Spin-3/2 Ising model on the breathing kagome lattice, with J₁, J₂ and D

The infinite breathing kagome lattice has sites (0,0), (2,0), (0,2), repeated with periods (5,0) and (0,5), with metric R² = x² + xy + y². Each site has a doubled spin S = ±1 or ±3, and H = Σ J SᵢSⱼ + Σ D Sᵢ², counting each pair once, with couplings labelled by symmetry class.

class | R² | example | pairs per site
1 | 4 | (0,0) to (2,0) | 1
2 | 9 | (−3,0) to (0,0) | 1

Bound the ground-state energy per site, E₀, for (J₁, J₂, D) = (4, 2, 3), (3, −1, 2), (6, 1, −1) and (−6, 1, 2).

With spatial averages Q = ⟨S²⟩ and C = ⟨SᵢSⱼ⟩, the energy per site is E = J₁C₁ + J₂C₂ + DQ. An inequality that holds in every state of a small cluster can be averaged over all the cluster's symmetry images. That makes it a linear constraint on these moments in any configuration, periodic or not. Below, a, b, c, … are the values on a cluster's sites, in order, and brackets give the classes of their pairs. Each step adds a constraint that the last optimum violates, and minimizes E again. The steps were picked from a wider search, with the final certificate known.

For (4, 2, 3), E = 3Q + 4C₁ + 2C₂. Term by term, E ≥ −51 at the moments (Q, C₁, C₂) = (1, −9, −9).
On the pair a (0,0), b (2,0) [in class 1], ⟨(a+b)²⟩ = 2Q + 2C₁, so L₁ = Q + C₁ ≥ 0. It was −8 at the last optimum; now linear programming gives E ≥ −27 at (9, −9, −9).
On the equilateral triangle a (0,0), b (2,0), c (0,2) [all pairs in class 1], ⟨(a+b+c)²⟩ = 3Q + 6C₁ ≥ 1, as the sum is odd, so L₂ = −1 + 3Q + 6C₁ ≥ 0. It was −28; now E ≥ −49/3 at (1, −1/3, −9).
On (−3,0), (0,0) [in class 2], ⟨(a+b)²⟩ = 2Q + 2C₂, so L₃ = Q + C₂ ≥ 0. It was −8; now E ≥ −25/3 at (9, −13/3, −9).
On (0,−3), (−3,0), (0,0) [all pairs in class 2], (a+b+c)² ≥ 1 gives L₄ = −1 + 3Q + 6C₂ ≥ 0. It was −28; now E ≥ 1 at (1, −1/3, −1/3).
The certificate is E − 1 = (2/3)L₂ + (1/3)L₄, in which no term is negative. From above, a search of periodic cells suggests S = −3 where x − y ≡ 0 mod 5; S = +3 for 2; otherwise S = +1 (3-site cell). Per cell SᵢSⱼ sums to −9 over 3 and −9 over 3 pairs, and the moments are (19/3, −3, −3), so E₀ = 1.
Relative to the ordering energy (a uniformly random configuration’s energy minus this one’s), 15 − 1 = 14, the gap went 371%, 200%, 124%, 67%, 0, and dropping one constraint reopens it to 133% (L₂) or 67% (L₄). In this structure (0,2) and its periodic copies can each change at no cost, and no two share a term, so the residual entropy is at least (1/3) ln 2 per site.

For (3, −1, 2), E = 2Q + 3C₁ − C₂. With L₁ to L₄, E ≥ −8 at (1, −1/3, 9).
On the sites of L₃, ⟨(b−a)²⟩ = 2Q − 2C₂, so L₅ = Q − C₂ ≥ 0. It was −8; now E ≥ −4 at (9, −13/3, 9).
On the sites of L₂, ab + ac + bc ≥ −9 in all 4³ states, so L₆ = 3 + C₁ ≥ 0. It was −4/3; now E ≥ −8/3 at (19/3, −3, 19/3).
The certificate is E + 8/3 = (1/3)L₂ + L₅ + L₆. Take S = −3 where x − y ≡ 0 mod 3; S = +3 for 1; otherwise S = −1 (9-site cell). Per cell SᵢSⱼ sums to −27 over 9 and 57 over 9 pairs, which matches the optimum, so E₀ = −8/3.
Relative to the ordering energy, 10 + 8/3 = 38/3, the gap went 42%, 11%, 0, and dropping one constraint reopens it to 26% (L₂), 42% (L₅) or 11% (L₆). For general couplings the multipliers are (J₂ + D)/3 on L₂, −J₂ on L₅ and J₁ − 2J₂ − 2D on L₆. Varying D alone, the proof holds for 1 ≤ D ≤ 5/2. Below 1 the structure is beaten by S = −3 where y ≡ 0, 7 mod 10; otherwise S = +3 (6-site cell), with moments (9, −3, 9).

For (6, 1, −1), E = −Q + 6C₁ + C₂. With L₁ to L₆, E ≥ −94/3 at (9, −3, −13/3).
On the sites of L₄, ab + ac + bc ≥ −9 in all 4³ states, so L₇ = 3 + C₂ ≥ 0. It was −4/3; now E ≥ −30 at (9, −3, −3).
The certificate is E + 30 = 6L₆ + L₇ + (9 − Q). Take S = −3 where x ≡ 2 mod 5; otherwise S = +3 (3-site cell). Per cell SᵢSⱼ sums to −9 over 3 and −9 over 3 pairs, which matches the optimum, so E₀ = −30.
Relative to the ordering energy, −5 + 30 = 25, the gap went 5.3%, 0, and dropping one constraint reopens it to 32% (L₆) or 5.3% (L₇). For general couplings the multipliers are J₁ on L₆, J₂ on L₇ and −D on (9 − Q). Varying D alone, the proof holds for D ≤ 0. Above 0 the structure is beaten by S = −3 where x − y ≡ 0 mod 5; S = +3 for 2; otherwise S = +1 (3-site cell), with moments (19/3, −3, −3).

For (−6, 1, 2), E = 2Q − 6C₁ + C₂. With L₁ to L₇, E ≥ −157/3 at (1, 9, −1/3).
On the sites of L₁, ⟨(a−b)²⟩ = 2Q − 2C₁, so L₈ = Q − C₁ ≥ 0. It was −8; now E ≥ −39 at (9, 9, −3).
The certificate is E + 39 = L₇ + 2L₈ + 4(9 − C₁). Take S = −3 where y ≡ 0 mod 2; otherwise S = +3 (6-site cell). Per cell SᵢSⱼ sums to 54 over 6 and −18 over 6 pairs, which matches the optimum, so E₀ = −39.
Relative to the ordering energy, 10 + 39 = 49, the gap went 27%, 0, and dropping one constraint reopens it to 2.7% (L₇) or 27% (L₈). As Q = 9 + L₈ − (9 − C₁), and Q ≤ 9 always, any configuration within ε of E₀ has 9 − (1/4)ε ≤ Q ≤ 9.

The searches whose results were kept took 0.1 s.